Density-matrix bounds for HOS⁻ as S–O–H bends, (10e, 7o)

The model geometry is Cs, with these bond lengths in Å: S–O 1.80; O–H 0.96. Angle: H–O–S 100°. From there the angle S–O–H is set to θ = 75°, 90°, 105°, 120°, 135°, 150°, 165° and 180°. At each point H is the Coulomb Hamiltonian of 10 electrons in the 7 natural orbitals of a ¹A′ CASSCF/cc-pVDZ solution, with 8 inner orbitals (7 a′, 1 a″) kept full. This finite model is defined by its integrals in double precision, and its lower bounds say nothing about the continuum.

Orbitals at 105° (Cs labels; main atomic weights):
1 (a″): S 3pπ
2 (a″): O 2pπ
3 (a′): on O; O 2s 78%, O 2p 14%
4 (a′): σ(O–H); O 2p 66%, H 1s 31%
5 (a′): σ(S–O); O 2p 64%, S 3p 31%
6 (a′): σ*(S–O); S 3p 55%, O 2p 25%, non-valence 12%
7 (a′): σ*(O–H); H 1s 58%, O 2p 24%, non-valence 10%

E(θ) is H's lowest singlet eigenvalue, in millihartree (mEh) from −472.933 hartree. The correlation energy will mean its depth below the restricted Hartree–Fock solution of H that is reached from Φ, the closed-shell determinant of these orbitals with most weight in that state. How do the lower bounds hold up along this path, and do MP2 or coupled cluster fall below them?

Energy bounds are rounded outwards (lower ones down, upper ones up), and MP2, CCSD and CCSD(T) energies towards E. The bounds' gaps, and the percentages that follow, come from the printed numbers.

⟨H⟩ is linear in the one- and two-electron density matrices (the moments), so its minimum under conditions that every state obeys is a lower bound, here certified in interval arithmetic. The minimizing moments are called the optimum. With annihilators a, occupations n = a†a and their total N, ⟨B†B⟩ ≥ 0 for any linear combination B of monomials aa (D), a†a† (Q) or a†a (G). For aaa (T1) or a†aa (T2), the three-electron terms cancel in ⟨B†B + BB†⟩ ≥ 0. The moments are spin-invariant, and obey the sum rules ⟨X(N − 10)⟩ = ⟨XS_z⟩ = 0 for X = 1 or a†a.

Full CI gives the trial state Ψ (¹A′), which is numerically exact, so the gaps below are the lower bounds' own slack.
θ | natural occupations | weight of Φ | correlation energy | E ≤
75° | 2.00 2.00 2.00 1.98 1.96 0.04 0.03 | 0.97 | 65.5 | −47.042
90° | 2.00 2.00 2.00 1.97 1.96 0.04 0.03 | 0.97 | 64.2 | −60.446
105° | 2.00 2.00 2.00 1.97 1.96 0.04 0.03 | 0.97 | 62.6 | −62.376
120° | 2.00 2.00 2.00 1.98 1.96 0.04 0.03 | 0.97 | 60.9 | −54.512
135° | 2.00 2.00 2.00 1.98 1.97 0.04 0.02 | 0.97 | 59.0 | −38.854
150° | 2.00 2.00 2.00 1.98 1.97 0.03 0.02 | 0.97 | 56.2 | −18.524
165° | 2.00 2.00 2.00 1.98 1.98 0.03 0.02 | 0.98 | 51.8 | 1.278
180° | 2.00 2.00 2.00 1.98 1.98 0.02 0.02 | 0.98 | 46.1 | 12.753

Lower bounds, with each gap as a share of the correlation energy:
θ | DQ | DQG | DQG+T1 | DQG+T1+T2
75° | −180.8 (204%) | −49.39 (3.6%) | −48.565 (2.3%) | −47.189 (0.22%)
90° | −185.8 (195%) | −62.73 (3.6%) | −61.909 (2.3%) | −60.587 (0.22%)
105° | −181.5 (190%) | −64.58 (3.5%) | −63.760 (2.2%) | −62.504 (0.20%)
120° | −169.3 (188%) | −56.68 (3.6%) | −55.826 (2.2%) | −54.626 (0.19%)
135° | −150.6 (189%) | −41.02 (3.7%) | −40.078 (2.1%) | −38.956 (0.17%)
150° | −127.4 (194%) | −20.59 (3.7%) | −19.577 (1.9%) | −18.613 (0.16%)
165° | −103.0 (201%) | −0.480 (3.4%) | 0.493 (1.5%) | 1.198 (0.15%)
180° | −84.3 (211%) | 11.471 (2.8%) | 12.204 (1.2%) | 12.681 (0.16%)
mean seconds | 0.05 | 0.1 | 0.2 | 1.5

Next is the DQG optimum, uncertified. An eigenvalue is the least value of a condition's mean square over B with coefficients of norm 1 (– if above −10⁻⁵).
θ | DQG gap | largest difference from Ψ's occupations | T1 eigenvalue | T2 eigenvalue | gap closed by T1
75° | 2.348 | 0.0031 | −0.0017 | −0.0030 | 35%
90° | 2.284 | 0.0030 | −0.0019 | −0.0034 | 36%
105° | 2.204 | 0.0029 | −0.0023 | −0.0039 | 37%
120° | 2.168 | 0.0026 | −0.0027 | −0.0044 | 39%
135° | 2.166 | 0.0023 | −0.0030 | −0.0049 | 43%
150° | 2.066 | 0.0021 | −0.0031 | −0.0052 | 49%
165° | 1.758 | 0.0018 | −0.0031 | −0.0051 | 55%
180° | 1.282 | 0.0011 | −0.0023 | −0.0038 | 57%

At 75°, where the DQG gap is largest in mEh, Ψ has the leading weights |2222200⟩ 0.965, |2222020⟩ 0.017, |2221111⟩ 0.0081 (digits are occupations of that point's natural orbitals, in order). The DQG optimum violates T2, for example on orbitals 4 [σ(O–H)], 5 [σ(S–O)], 6 [σ*(S–O)] and 7 [σ*(O–H)]. Take B₁ = a†₄↓a₅↑a₄↑ and B₂ = a†₆↓a₇↑a₄↑ (braces are anticommutators).
rounded mean of | Ψ | DQG
{B₁†, B₁} = n₄↑(1−n₄↓)n₅↑ + (1−n₄↑)n₄↓(1−n₅↑) = n₄↓ − n₄↑n₄↓ + n₄↑n₅↑ − n₄↓n₅↑ | 0.0028 | 0.0026
{B₂†, B₂} = n₄↑(1−n₆↓)n₇↑ + (1−n₄↑)n₆↓(1−n₇↑) | 0.0006 | −0.0001
{B₁†, B₂} = [n₄↑ + (1−n₄↑)]a†₅↑a†₆↓a₇↑a₄↓ = a†₅↑a†₆↓a₇↑a₄↓ | −0.0007 | −0.0013
The last column's −0.0001 for B₂ is already impossible, and the cross term makes it worse. For B = B₁ + 2B₂, ⟨B†B + BB†⟩ = 0.0026 − 4×0.0001 − 4×0.0013 = −0.0030, against 0.0024 in Ψ. Alone, this 2×2 block gives E ≥ −49.36, closing 1.3% of the gap.

That optimum also violates T1, for example on orbitals 4 [σ(O–H)], 5 [σ(S–O)], 6 [σ*(S–O)] and 7 [σ*(O–H)]. Take B₁ = a₆↓a₅↑a₄↑ and B₂ = a₇↑a₄↓a₄↑.
rounded mean of | Ψ | DQG
{B₁†, B₁} = n₄↑n₅↑n₆↓ + (1−n₄↑)(1−n₅↑)(1−n₆↓) = 1 − n₄↑ − n₅↑ − n₆↓ + n₄↑n₅↑ + n₄↑n₆↓ + n₅↑n₆↓ | 0.00359 | 0.00326
{B₂†, B₂} = n₄↑n₄↓n₇↑ + (1−n₄↑)(1−n₄↓)(1−n₇↑) | 0.00061 | 0.00026
{B₁†, B₂} = [n₄↑ + (1−n₄↑)]a†₅↑a†₆↓a₇↑a₄↓ = a†₅↑a†₆↓a₇↑a₄↓ | −0.00066 | −0.00134
In the last column the cross term's size exceeds the Cauchy–Schwarz limit √(0.00326×0.00026) = 0.00092. For B = B₁ + 2B₂, ⟨B†B + BB†⟩ = 0.00326 + 4×0.00026 − 4×0.00134 = −0.00106, against 0.00339 in Ψ. Alone, this 2×2 block gains next to nothing.

At 105°, Ψ has the leading weights |2222200⟩ 0.967, |2222020⟩ 0.016, |2220202⟩ 0.0089. The DQG optimum violates T2, for example on orbitals 4 [σ(O–H)], 5 [σ(S–O)], 6 [σ*(S–O)] and 7 [σ*(O–H)]. Take B₁ = a†₄↓a₅↑a₄↑ and B₂ = a†₆↓a₇↑a₄↑.
rounded mean of | Ψ | DQG
{B₁†, B₁} = n₄↑(1−n₄↓)n₅↑ + (1−n₄↑)n₄↓(1−n₅↑) = n₄↓ − n₄↑n₄↓ + n₄↑n₅↑ − n₄↓n₅↑ | 0.0020 | 0.0020
{B₂†, B₂} = n₄↑(1−n₆↓)n₇↑ + (1−n₄↑)n₆↓(1−n₇↑) | 0.0005 | −0.0002
{B₁†, B₂} = [n₄↑ + (1−n₄↑)]a†₅↑a†₆↓a₇↑a₄↓ = a†₅↑a†₆↓a₇↑a₄↓ | 0.0005 | 0.0016
The last column's −0.0002 for B₂ is already impossible, and the cross term makes it worse. For B = B₁ − B₂, ⟨B†B + BB†⟩ = 0.0020 − 0.0002 − 2×0.0016 = −0.0014, against 0.0015 in Ψ. Alone, this 2×2 block gives E ≥ −64.53, closing 2.3% of the gap.

That optimum also violates T1, for example on orbitals 4 [σ(O–H)], 5 [σ(S–O)], 6 [σ*(S–O)] and 7 [σ*(O–H)]. Take B₁ = a₆↓a₅↑a₄↑ and B₂ = a₇↑a₄↓a₄↑.
rounded mean of | Ψ | DQG
{B₁†, B₁} = n₄↑n₅↑n₆↓ + (1−n₄↑)(1−n₅↑)(1−n₆↓) = 1 − n₄↑ − n₅↑ − n₆↓ + n₄↑n₅↑ + n₄↑n₆↓ + n₅↑n₆↓ | 0.0026 | 0.0025
{B₂†, B₂} = n₄↑n₄↓n₇↑ + (1−n₄↑)(1−n₄↓)(1−n₇↑) | 0.0006 | 0.0002
{B₁†, B₂} = [n₄↑ + (1−n₄↑)]a†₅↑a†₆↓a₇↑a₄↓ = a†₅↑a†₆↓a₇↑a₄↓ | 0.0005 | 0.0016
In the last column the cross term's size exceeds the Cauchy–Schwarz limit √(0.0025×0.0002) = 0.0007. For B = B₁ − 2B₂, ⟨B†B + BB†⟩ = 0.0025 + 4×0.0002 − 4×0.0016 = −0.0031, against 0.0030 in Ψ. Alone, this 2×2 block gives E ≥ −64.56, closing 0.9% of the gap.

At 180°, Ψ has the leading weights |2222200⟩ 0.981, |2221111⟩ 0.0063, |2222020⟩ 0.0049. The DQG optimum violates T2, for example on orbitals 4 [on O], 5 [σ(S–O, O–H)], 6 [σ*(S–O, O–H)] and 7 [partly outer]. Take B₁ = a†₆↓a₇↑a₆↑ and B₂ = a†₄↓a₆↑a₅↑.
rounded mean of | Ψ | DQG
{B₁†, B₁} = n₆↑(1−n₆↓)n₇↑ + (1−n₆↑)n₆↓(1−n₇↑) = n₆↓ − n₆↑n₆↓ + n₆↑n₇↑ − n₆↓n₇↑ | 0.0022 | 0.0024
{B₂†, B₂} = (1−n₄↓)n₅↑n₆↑ + n₄↓(1−n₅↑)(1−n₆↑) | 0.0015 | 0.0008
{B₁†, B₂} = −[n₆↑ + (1−n₆↑)]a†₄↓a†₇↑a₆↓a₅↑ = −a†₄↓a†₇↑a₆↓a₅↑ | 0.0014 | 0.0027
In the last column the cross term's size exceeds the Cauchy–Schwarz limit √(0.0024×0.0008) = 0.0014. For B = B₁ − B₂, ⟨B†B + BB†⟩ = 0.0024 + 0.0008 − 2×0.0027 = −0.0022, against 0.0009 in Ψ. Alone, this 2×2 block, the better of two tried, gives E ≥ 11.644, closing 13% of the gap.

MP2, CCSD (iterated from the CISD amplitudes) and CCSD(T) are floating-point values for the same H, on the restricted Hartree–Fock solution that Φ relaxes to.
θ | HOMO–LUMO gap (hartree) | MP2 | CCSD | CCSD(T)
75° | 0.73 | −35.0 | −46.77 | −46.848
90° | 0.75 | −47.6 | −60.23 | −60.282
105° | 0.76 | −49.4 | −62.180 | −62.228
120° | 0.78 | −41.6 | −54.320 | −54.373
135° | 0.80 | −26.3 | −38.65 | −38.720
150° | 0.85 | −6.8 | −18.32 | −18.397
165° | 0.95 | 11.5 | 1.461 | 1.387
180° | 1.08 | 21.1 | 12.888 | 12.833
All the values shown lie above the upper bounds, and so above E.

One point's lower bound and another's upper bound enclose E(180°) − E(105°), which the trial energies put at 75.129.
conditions | at least | at most | width over that
DQG | 11.471 − (−62.376) = 73.847 | 12.753 − (−64.58) = 77.333 | 4.6%
DQG+T1 | 12.204 − (−62.376) = 74.58 | 12.753 − (−63.760) = 76.513 | 2.6%
DQG+T1+T2 | 12.681 − (−62.376) = 75.057 | 12.753 − (−62.504) = 75.257 | 0.27%
DQG+T1 proves that 105° is the lowest of these points in this orbital space, whereas DQG cannot rule out 90°.